The order of the low levels of CHeH⁷⁺ (line, R = 1.5 bohr)

Two electrons move in the continuum around fixed nuclei: C, He and H lie on a line in that order, with spacing R, where R = 1.5. In atomic units Ĥ = h₁ + h₂ + 1/r₁₂, with h = −∇²/2 − 6/r_C − 2/r_He − 1/r_H. Energies omit the nuclear repulsion, 2/1.5 + 12/1.5 + 6/3 ≈ 11.333. The point group is C∞v, of whose rotations about the z axis only multiples of 45° are used to sort the states. Levels are numbered 1¹Σ⁺, 2¹Σ⁺, … in each sector. How much of their order can be proved?

Bounds are rounded outwards (lower ones down, upper ones up). Gaps come from the printed numbers.

The states of h below −2.52 are counted by the eigenvalues above 1 of its Birman–Schwinger kernel. Expanding that in 1518 Sturmians, with a bound on the rest, shows that eigenvalue number 19 is at most 0.962, so there are only 18: 8×σ + 4×π + δ. Gaussian orbitals |i⟩ approximate those, and 3×π + 6×σ + δ more allow for correlation. Bounds on their residuals prove h ≥ Σ eᵢ|i⟩⟨i| − 2.52(1 − P), where P projects on all 32. These are the main ones used below, with their radius about the centre of charge, their mean inverse distance from each kind of centre (which shows where they sit) and their e:

orbital | √⟨r²⟩ | ⟨1/r_C⟩ | ⟨1/r_He⟩ | ⟨1/r_H⟩ | e
1σ | 0.723 | 6.00 | 0.67 | 0.33 | −19.672
2σ | 0.840 | 1.16 | 1.60 | 0.50 | −7.200
1π | 1.06 | 1.51 | 0.66 | 0.34 | −6.105
3σ | 1.41 | 1.55 | 0.50 | 0.29 | −5.778
4σ | 1.1 | 1.11 | 1.64 | 0.60 | −5.357
2π | 1.5 | 0.75 | 0.86 | 0.47 | −3.890
5σ | 2.0 | 0.55 | 0.84 | 0.82 | −3.662

Without repulsion a configuration has its bare energy, the sum of its e. A state with an electron outside P is only known to lie above −19.672 − 2.52 = −22.192, a ceiling on every bound from these orbitals. Bazley's projection restores part of the repulsion: by Cauchy–Schwarz, 1/r₁₂ is at least the operator that is (Q r₁₂ Q)⁻¹ on a set Q of configurations and 0 elsewhere, so that replacement lowers every level. Here Q holds all 1024 products, and the true Ĥ in the same space gives upper bounds (18 s). Each gap is relative to the level's distance below the one-electron ion at −19.668.

level | leading configuration (uncertified) | its bare energy | lower | upper | gap
1¹Σ⁺ | (1σ)² 99% | −19.672 − 19.672 = −39.344 | −36.011 | −35.734 | 1.7%
1³Σ⁺ | 1σ 2σ 96% | −19.672 − 7.200 = −26.872 | −25.926 | −25.917 | 0.14%
2¹Σ⁺ | 1σ 2σ 94% | −19.672 − 7.200 = −26.872 | −25.870 | −25.848 | 0.36%
1³Π | 1σ 1π 97% | −19.672 − 6.105 = −25.777 | −24.501 | −24.483 | 0.37%
1¹Π | 1σ 1π 95% | −19.672 − 6.105 = −25.777 | −24.391 | −24.350 | 0.88%
2³Σ⁺ | 1σ 3σ 85% | −19.672 − 5.778 = −25.450 | −24.297 | −24.282 | 0.33%
3¹Σ⁺ | 1σ 3σ 84% | −19.672 − 5.778 = −25.450 | −24.138 | −24.087 | 1.2%
3³Σ⁺ | 1σ 4σ 81% | −19.672 − 5.357 = −25.029 | −24.057 | −24.029 | 0.64%
4¹Σ⁺ | 1σ 4σ 78% | −19.672 − 5.357 = −25.029 | −23.956 | −23.903 | 1.3%
2³Π | 1σ 2π 96% | −19.672 − 3.890 = −23.562 | −22.879 | −22.849 | 0.94%
2¹Π | 1σ 2π 94% | −19.672 − 3.890 = −23.562 | −22.858 | −22.820 | 1.2%
4³Σ⁺ | 1σ 5σ 95% | −19.672 − 3.662 = −23.334 | −22.832 | −22.805 | 0.86%
5¹Σ⁺ | 1σ 5σ 95% | −19.672 − 3.662 = −23.334 | −22.826 | −22.797 | 0.93%

The same calculation puts every other level at −22.357 or above, so exactly 5·1 + 2·2 + 4·3 + 2·6 = 33 states lie lower, counting each level's spin and spatial degeneracy. The proved order is 1¹Σ⁺ < 1³Σ⁺ < 2¹Σ⁺ < 1³Π < 1¹Π < 2³Σ⁺ < 3¹Σ⁺ < 3³Σ⁺ < 4¹Σ⁺ < {2³Π, 2¹Π, 4³Σ⁺, 5¹Σ⁺}, with chains of overlapping enclosures in braces. Within braces, 2³Π lies below 4³Σ⁺ and 5¹Σ⁺.

Separate Temple–Lehmann bounds with correlated Gaussians narrow 1¹Σ⁺ to [−35.7444266, −35.7444144], 1³Σ⁺ to [−25.918374, −25.917875] and 1³Π to [−24.485476, −24.484776].

Where one configuration makes up at least half of both a triplet and a singlet of the same symmetry, the best of these enclosures test Hund's rule. The means are those of the pure configuration in each spin:

configuration | levels | ⟨r₁₂⟩ | ⟨1/r₁₂⟩ | singlet − triplet | lower level
1σ 2σ | 1³Σ⁺, 2¹Σ⁺ | 1.17, 1.16 | 1.02, 1.15 | [0.047875, 0.070374] | triplet
1σ 1π | 1³Π, 1¹Π | 0.889, 0.843 | 1.36, 1.57 | [0.093776, 0.135476] | triplet
1σ 3σ | 2³Σ⁺, 3¹Σ⁺ | 0.959, 0.930 | 1.25, 1.50 | [0.144, 0.210] | triplet
1σ 4σ | 3³Σ⁺, 4¹Σ⁺ | 1.40, 1.38 | 0.957, 1.10 | [0.073, 0.154] | triplet
1σ 2π | 2³Π, 2¹Π | 1.67, 1.67 | 0.725, 0.755 | [−0.009, 0.059] | undecided
1σ 5σ | 4³Σ⁺, 5¹Σ⁺ | 2.25, 2.25 | 0.543, 0.550 | [−0.021, 0.035] | undecided